A lower bound from overlapping impurity models for an acyclic C₁₁H₁₃ radical in the Hubbard model

The molecule is C₁₁H₁₃, with the SMILES [CH2]C(=C)C(=C)C=C(C=C)C=C. Its 11 carbons, numbered in that order, have one π orbital each, and the 10 bonds are 1–2–3, 4–5, 6–7–8–9, 10–11, 2–4, 4–6 and 7–10. The Hamiltonian is H = −t Σ hᵢⱼ + U Σ nᵢ↑nᵢ↓, where hᵢⱼ = Σσ (c†ᵢσ cⱼσ + h.c.) hops along a bond. Here t = 1 and U = 2, so energies are in units of t.

We bound E₀, the lowest energy of this finite lattice model with 11 π electrons, by writing H as small impurity models plus free electrons.

Bounds are rounded outwards (lower ones down, upper ones up). Gaps and their percentages come from the printed numbers.

The Hückel levels are ±2.158, ±1.792, ±1 (twice), ±0.366 and 0, so 11 free electrons leave an open shell, with one in the orbital at 0. The best determinant found gives −7.599 and a Lanczos vector of spin 1/2 over 213,444 determinants gives E₀ ≤ −8.340. The difference, 0.741, serves as the correlation energy.

Let P be the spin-summed density matrix of free electrons at a temperature τ. For τ = 0.5, the best of seven tried for single atoms, the chemical potential is 0.00 and the occupations, each rounded from its full value, are 1.97, 1.95, 1.76 (×2), 1.35, 1.00, 0.65, 0.24 (×2), 0.05 and 0.03. In P, atom i is tied to just one other orbital, its bath fᵢ ∝ Σ Pᵢⱼcⱼ over j ≠ i. Since 2n↑n↓ = (n − 1)² + (n − 1), we take from H, for each atom, the two-orbital piece (nᵢ − 1)² − vΣσ(c†ᵢσfᵢσ + h.c.), with fᵢ normalized. What remains has no interaction, and the lowest energies of all the parts add up to a lower bound, although the fᵢ overlap. A piece's lowest energy is 0.5 − √(0.25 + 4v²). Below, fᵢ is row i of 100P, rounded and without its smallest entries, for the first of the equivalent atoms; v is tuned; and the slack is the piece's mean in the symmetry-averaged trial state less its bound.

atoms | fᵢ ∝ | v | energy ≥ | slack
1, 3 | 57c₂ − 10c₅ − 8c₆ | 0.24 | −0.1932 | 0.102
2 | 57c₁ + 57c₃ + 40c₄ − 5c₇ | 0.91 | −1.3875 | 0.074
4 | 59c₅ + 50c₆ + 40c₂ − 6c₈ − 6c₁₀ | 0.67 | −0.9303 | 0.072
5 | 59c₄ − 10c₁ − 10c₃ − 9c₇ | 0.31 | −0.2965 | 0.073
6 | 51c₇ + 50c₄ − 10c₉ − 10c₁₁ − 8c₁ − 8c₃ | 0.41 | −0.4605 | 0.092
7 | 51c₆ + 48c₈ + 48c₁₀ − 9c₅ − 5c₂ | 0.51 | −0.6360 | 0.098
8, 10 | 67c₉ + 48c₇ − 9c₁₁ − 6c₄ | 0.65 | −0.8929 | 0.048
9, 11 | 67c₈ − 10c₆ − 9c₁₀ | 0.36 | −0.3766 | 0.048

The 11 pieces add up to at least −6.6362. H's one-body matrix less theirs has eigenvalues e = ±0.8409, ±0.4047, ±0.0749, ±0.0054, ±0.0001 and 0, and the remainder is Σ e(n − 1) over those orbitals. With 11 electrons Σ e(n − 1) is at least −2.652, so E₀ ≥ −2.652 − 6.6362 = −9.2882. The 11 pieces' slacks add up to 0.805, which is 85% of the 0.9482 between this and the upper bound.

With P unrounded, τ sets how far the baths reach. A piece can also be a bond with its baths (orthogonalized to it and each other), any one-body terms and tuned shares of U. Each bound is found and verified in about 0.1 s for atoms and 0.8 s for bonds, and gaps are shares of the correlation energy.

τ | neighbours' share of Σ Pᵢⱼ², i ≠ j | E₀ ≥ from 11 atoms | gap | E₀ ≥ from 10 bonds | gap
0.1 | 88% | −9.610 | 171% | −8.587 | 33%
0.2 | 91% | −9.425 | 146% | −8.601 | 35%
0.3 | 94% | −9.303 | 130% | −8.606 | 36%
0.5 | 97% | −9.282 | 127% | −8.576 | 32%
0.7 | 99% | −9.370 | 139% | −8.578 | 32%
1 | 99.5% | −9.505 | 157% | −8.613 | 37%
2 | >99.9% | −9.691 | 182% | −8.699 | 48%

At τ = 0.5, the 12 connected triples with their baths (up to six orbitals, 20 s) give E₀ ≥ −8.433, a gap of 13%. Without baths, the bounds and gaps are −12.631 (579%) for atoms, −10.864 (341%) for bonds, −9.499 (156%) for triples and −8.764 (57%) for connected sets of four. At best, −8.433 ≤ E₀ ≤ −8.340. At other U, the best of those temperatures give:

U | best determinant | E₀ ≤ | τ | E₀ ≥ from atoms | gap | τ | E₀ ≥ from bonds | gap
0.5 | −11.321 | −11.379 | 0.1 | −11.575 | 338% | 0.1 | −11.406 | 47%
1 | −10.022 | −10.248 | 0.2 | −10.712 | 205% | 0.1 | −10.329 | 36%
4 | −4.632 | −5.729 | 1 | −7.133 | 128% | 1 | −6.063 | 30%
8 | −2.453 | −3.288 | 2 | −4.532 | 149% | 2 | −3.571 | 34%